An electron in a tetragonal nanocrystal with 24 facets

In nm, the crystal is cut out by 2x + z ≤ 6, x + 2z ≤ 7 and x + y + 2z ≤ 8, with their images under all sign changes and the exchange of x and y. Bound the lowest eigenvalue λ of the continuum −∇² with hard walls, and the confinement energy 38.1λ/m meV for an effective mass of m = 0.13 electron masses.

Bounds are rounded outwards (lower ones down, upper ones up). Gaps, percentages and energies in meV come from the printed bounds.

facet | copies | corners | area | distance from (0, 0, 0) | copies×area/distance
2x + z = 6 | 8 | (3, −3, 0), (3, 3, 0), (2, 2, 2), (5/3, 1, 8/3), (5/3, −1, 8/3), (2, −2, 2) | 6√5 | 6√5/5 | 40
x + 2z = 7 | 8 | (1, −1, 3), (5/3, −1, 8/3), (5/3, 1, 8/3), (1, 1, 3), (0, 0, 7/2) | 7√5/6 | 7√5/5 | 20/3
x + y + 2z = 8 | 8 | (1, 1, 3), (5/3, 1, 8/3), (2, 2, 2), (1, 5/3, 8/3) | √6/3 | 4√6/3 | 2

The volume is 96 + 196/9 + 64/9 = 1124/9, and a ball of that volume has a lower level (Faber–Krahn), so λ ≥ 1.026. A trial state that is constant on scaled copies of the surface gives λ ≤ π²Σ(area/distance)/(3×volume) ≈ π²×48.667/(3×124.89), at most 1.282.

The section at height z or −z has the area S = 36 − 12z + z² for 0 ≤ z ≤ 2, 28 − 4z − z² for 2 ≤ z ≤ 8/3, 124 − 64z + 8z² for 8/3 ≤ z ≤ 3 and 196 − 112z + 16z² for 3 ≤ z ≤ 7/2. By Faber–Krahn in the plane it costs at least V = (2.4048255…)²π/S, so the lowest level of −f″ + Vf is a lower bound. With each slab's least V, integrate −f″ + Vf = 0.935f downwards from f(7/2) = 0:

down to z | largest S | V ≥ | −f′/f
3.4 | 0.1600 | 113 | 13.5
3.2 | 1.440 | 12.6 | 4.64
3 | 4.000 | 4.54 | 2.83
2.8 | 7.520 | 2.41 | 2.00
2.6 | 10.84 | 1.67 | 1.54
2.4 | 12.64 | 1.43 | 1.25
2.2 | 14.36 | 1.26 | 1.06
2 | 16.00 | 1.13 | 0.904
1.8 | 17.64 | 1.02 | 0.780
1.6 | 19.36 | 0.938 | 0.675
1.4 | 21.16 | 0.858 | 0.581
1.2 | 23.04 | 0.788 | 0.494
1 | 25.00 | 0.726 | 0.412
0.8 | 27.04 | 0.671 | 0.331
0.6 | 29.16 | 0.623 | 0.252
0.4 | 31.36 | 0.579 | 0.172
0.2 | 33.64 | 0.540 | 0.089
0 | 36.00 | 0.504 | 0.0023

With no node and f still growing at the middle, λ ≥ 0.935. Among states even under x → −x, y → −y and z → −z, Liu's Crouzeix–Raviart bound (9642 faces) puts the first two levels above 1.04 and 2.91. Given the second, Lehmann–Goerisch turns each Ritz upper bound into a lower one, here with polynomials on 92 tetrahedra:

degree | functions | lower | upper | gap/upper | time
2 | 122 | 1.091 | 1.116 | 2.2% | 20 ms
3 | 410 | 1.1002 | 1.1013 | 0.10% | 40 ms
4 | 972 | 1.10056 | 1.10079 | 0.021% | 0.1 s
6 | 3286 | 1.100656 | 1.100689 | 0.0030% | 0.6 s

With 1.100656 ≤ λ ≤ 1.100689, the energy is 322.576 to 322.587 meV, of which Faber–Krahn proves 93% and the slices 85%. The lowest level that is odd under x → −x lies in [2.26704, 2.26760], by the same method, so it is 341.83 to 342.01 meV higher. The lowest level that is odd under z → −z lies in [2.14795, 2.14887], by the same method, so it is 306.92 to 307.21 meV higher.